The Hartree–Fock weight in malononitrile, from energy moments

Malononitrile, C₃H₂N₂, has the SMILES N#CCC#N, whose order numbers its heavy atoms. The conformer taken has these (x, y, z) in Å and their images under x → −x and y → −y: N1 (0, −2.20, 0.98), C2 (0, −1.22, 0.36), C3 (0, 0, −0.46), H on C3 (0.88, 0, −1.11). Ĥ is the Coulomb Hamiltonian of 10 electrons (24 more are frozen) in 9 orbitals: 5b₂² 1a₂² 8a₁² 6b₂² 2b₁² of Hartree–Fock (RHF) in cc-pVDZ, and the span of their 4 most occupied MP2 natural virtuals. Its rounded integrals define a finite-basis problem, not the continuum one. Energies are in mEh, with totals counted from E(RHF) = −223.659 Eh. The Fock levels are 5b₂ −584, 1a₂ −504, 8a₁ −501, 6b₂ −488, 2b₁ −479, 9a₁ 284, 2a₂ 315, 3b₁ 323 and 7b₂ 344. Percentages are uncertified weights of vectors in excitations i → a of the RHF determinant (only the largest are listed).

ψ is the lowest of 1368 ¹A₁ states (in C₂v), with energy E₀. Bound w = |⟨Φ|ψ⟩|², for the RHF determinant Φ, from its Lanczos coefficients a_k (diagonal) and b_k, which encode its energy moments, and a sharp floor under the second level. Bounds are rounded outwards. Widths are taken from the printed bounds; other table entries, intermediate steps and diagnostics use unrounded values.

As exceptions, (V/D)², the share of the variance and the share of the slack come from the printed numbers.

The second ¹A₁ level (27% 8a₁ → 9a₁), rounded down, is β = 281. A verified Cholesky factorization of Ĥ − β plus a rank-one term proves that only ψ lies below it (this step needs the whole matrix, and is not timed below). So w is Φ's whole weight below 281. These are the heaviest excitations in ψ, each with the norm V and mean energy D of its part of ĤΦ, and the first-order weight (V/D)² (all uncertified):
excitation | coupling V | energy D | (V/D)² | weight in ψ
8a₁ 6b₂ → 9a₁ 7b₂ | 150 | 1456 | 0.011 | 0.014
1a₂ 2b₁ → 2a₂ 3b₁ | 150 | 1488 | 0.010 | 0.014
1a₂ 8a₁ → 9a₁ 2a₂ | 124 | 1246 | 0.0099 | 0.0056
1a₂ 6b₂ → 2a₂ 7b₂ | 128 | 1284 | 0.0099 | 0.0055
8a₁ 2b₁ → 9a₁ 3b₁ | 119 | 1232 | 0.0093 | 0.0053

Their V² make up 45% of the variance, b₁² = 450.04². With a₁ = 0, Cantelli's inequality gives w ≥ 281²/(281² + 450.04²) ≈ 0.280. Next, a₂ = 1384.46, so the Ritz values are 692.23 ∓ √(692.23² + 450.04²) = −133.43 and 1517.89. As E₀ is below the first, averaging (Ĥ − 1517.89)² in Φ gives w ≤ (450.04² + 1517.89²)/1651.32² ≈ 0.920 (Gauss). For the other side, the pivots of the Lanczos matrix minus β start from d₁ = −281, with d₂ = 1384.46 − 281 + 450.04²/281 = 1824.2. Closing the chain with a* = β + b₂²/d₂ = 281 + 583.11²/1824.2 = 467.4 makes β an eigenvalue, with the levels −191.2, 281 and 1762 (Gauss–Radau) and the lowest eigenvector (1, −0.4248, 0.3761). No spectrum with these moments has less weight below β (Chebyshev–Markov–Stieltjes), so w ≥ 1/(1 + 0.4248² + 0.3761²) ≈ 0.756.

Repeating this for 7 steps (17 ms to find a_k and b_k), the lowest levels also enclose E₀ (Lehmann, Ritz). The last column uses the uncertified w = 0.8948:
k | a_k | b_k | d_k | a* | E₀ ≥ | E₀ ≤ | w ≥ | w ≤ | width/(1 − w)
1 | 0 | 450 | −281 | −440 | −720.8 | 0 | 0.280 | 1 | 6.8
2 | 1384 | 583 | 1824 | 467 | −191.2 | −133.4 | 0.756 | 0.920 | 1.6
3 | 2383 | 849 | 1916 | 657 | −152.3 | −145.1 | 0.873 | 0.902 | 0.28
4 | 2405 | 1122 | 1747 | 1002 | −148.3 | −146.7 | 0.8901 | 0.8975 | 0.070
5 | 2193 | 1119 | 1191 | 1333 | −147.73 | −147.27 | 0.8930 | 0.8957 | 0.026
6 | 2838 | 900 | 1505 | 819 | −147.519 | −147.428 | 0.89429 | 0.89494 | 0.0062
7 | 3158 | 1129 | 2339 | 826 | −147.463 | −147.447 | 0.89470 | 0.89483 | 0.0012

At k = 3, 75% of the slack is in the lower bound, whose spectrum puts 0.041 at 281. The true second level has 6.6×10⁻⁶, and the heaviest excited levels have 0.0089 at 556 (9.2% 8a₁ 2b₁ → 9a₁ 3b₁), 0.0093 at 1239 (6.3% 8a₁ 2b₁ → 2a₂ 7b₂) and 0.0091 at 1247 (5.6% 1a₂ 8a₁ → 3b₁ 7b₂), uncertified. Lowering β to 67 or −62 would leave w ≥ 0.818 or 0.573. Knowing E₀ = −147.45 would give Eckart's w ≥ 281/428.45 ≈ 0.655, and Gordon's w ≤ 1/(1 + (147.45/450.04)²) ≈ 0.904, and then [0.874, 0.897] at k = 2, [0.8921, 0.8954] at k = 3 and [0.89410, 0.89489] at k = 4.